The low levels of an electron and 7 charges in a centred octahedron

Centre 1 (charge 6) is at the origin; centres 2–7 (charge −0.25) are 3 from the origin along ±x, ±y and ±z. They are held fixed. An electron in ℝ³, at distances r₁, …, r₇ from them, has H = −½Δ − 6/r₁ + 0.25/r₂ + … + 0.25/r₇ in atomic units. Which levels lie below −1.125, and in what order?

Bounds are rounded outwards (lower ones down, upper ones up). Gaps come from the printed bounds.

The point group Oh makes the sites within {2–7} equivalent. Its 10 symmetry sectors are named here by a function that belongs to each, about the centroid, (s) being the invariant one; (x²−y²) is 2-fold, and (x,y,z) and (xy) are 3-fold. The second level of (s) is called 2(s). One s orbital on each of the 7 sites spans 2×(s), (x,y,z) and (x²−y²).

Charge 6 alone has shells at −18, −9/2 and −2, and the others add 0.500 at its site. First-order perturbation theory within each shell is uncertified, and its states, described in brackets, needn't resemble the true ones. Matched to each sector's levels by rank, it puts 1(s) (1s) near −17.50, 2(s) (2s) near −4.000, 1(x,y,z) (2p) near −4.000, 1(xy) (3d) near −1.513, 3(s) (3s) near −1.510, 2(x,y,z) (3p) near −1.507 and 1(x²−y²) (3d) near −1.487.

By Birman–Schwinger, the levels below −(1.5)²/2 are as many as the eigenvalues above 1.5 of Σ ZᵢPᵢₙ/n, where Zᵢ is site i's charge and Pᵢₙ projects on its shell n of Sturmians (hydrogen orbitals with exponent 1.5) in the inner product of −½Δ + 1.125. Past shell N, 0 ≤ 1/n ≤ 1/(N+1). The count is largest with 1/(N+1) for the charge 6 and 0 for the negative ones, and smallest the other way round. The larger count is finite once 6/(N+1) < 1.5, from N = 4 on. Interval arithmetic gives these numbers of levels in each sector, and of states in all:
N | (s) | (x,y,z) | (xy) | (x²−y²) | others | states | time
2 | ≥2 | ≥1 | ≥0 | ≥0 | ≥0 | ≥5 | 10 ms
3 | ≥3 | ≥2 | ≥1 | ≥1 | ≥0 | ≥14 | 10 ms
4 | 3 | 2 | 1 | 1 | 0 | 14 | 30 ms
So exactly 14 states, not counting spin, lie below −1.125.

Moving the exponent from 1.5 until a count changes encloses each level E.
level | N=4 (80 ms) | N=8 (0.1 s) | N=15 (2.5 s) | functions | last gap/(−E)
1(s) | [−18.1, −16.2] | [−18.00, −17.01] | [−17.71, −17.36] | 274 | 2%
2(s) | [−4.41, −3.59] | [−4.09, −3.82] | [−4.07, −3.93] | 274 | 4%
3(s) | [−1.75, −1.30] | [−1.56, −1.41] | [−1.537, −1.470] | 274 | 5%
1(x,y,z) | [−4.47, −3.62] | [−4.22, −3.91] | [−4.041, −3.984] | 628 | 1%
2(x,y,z) | [−1.74, −1.30] | [−1.61, −1.43] | [−1.547, −1.491] | 628 | 4%
1(xy) | [−1.86, −1.37] | [−1.61, −1.49] | [−1.524, −1.511] | 544 | 0.9%
1(x²−y²) | [−1.85, −1.33] | [−1.59, −1.46] | [−1.499, −1.485] | 438 | 0.9%
Of 17 pairs of levels in different sectors, these columns order 10, 10 and 11. N = 15 proves 1(s) < (2(s), 1(x,y,z), overlapping) < (2(x,y,z), 3(s), 1(xy), 1(x²−y²), not fully ordered).

The counts are also what Lehmann's method needs. If (H−λ)(H+1.125) is negative on the span of m independent trial functions of a sector, the top m of its counted levels lie above λ. With Ritz's upper bounds, even-tempered s, p, d and f Gaussians of that symmetry give
1(s) in [−17.50078, −17.49996], 2(s) in [−4.00076, −3.99996] and 3(s) in [−1.5157, −1.5129] (96 functions, 8.4 s);
1(x,y,z) in [−4.00037, −3.99997] and 2(x,y,z) in [−1.5109, −1.5092] (113 functions, 34 s);
1(xy) in [−1.5163, −1.5135] (54 functions, 17 s);
1(x²−y²) in [−1.4906, −1.4883] (84 functions, 31 s).
Taking the better of each pair of bounds, 1(s) < (2(s), 1(x,y,z), overlapping) < (1(xy), 3(s), overlapping) < 2(x,y,z) < 1(x²−y²).

Among the pairs of levels in different sectors that the first-order estimate orders, these bounds confirm 15 and reverse none.

With all lengths times 1.5, N = 15 gives 1(s) in [−17.96, −17.43], 2(s) in [−4.23, −4.07], 1(x,y,z) in [−4.25, −4.13], 1(xy) in [−1.695, −1.661], 3(s) in [−1.685, −1.617], 2(x,y,z) in [−1.718, −1.635] and 1(x²−y²) in [−1.691, −1.657]. These enclosures don't show that any pair changes order.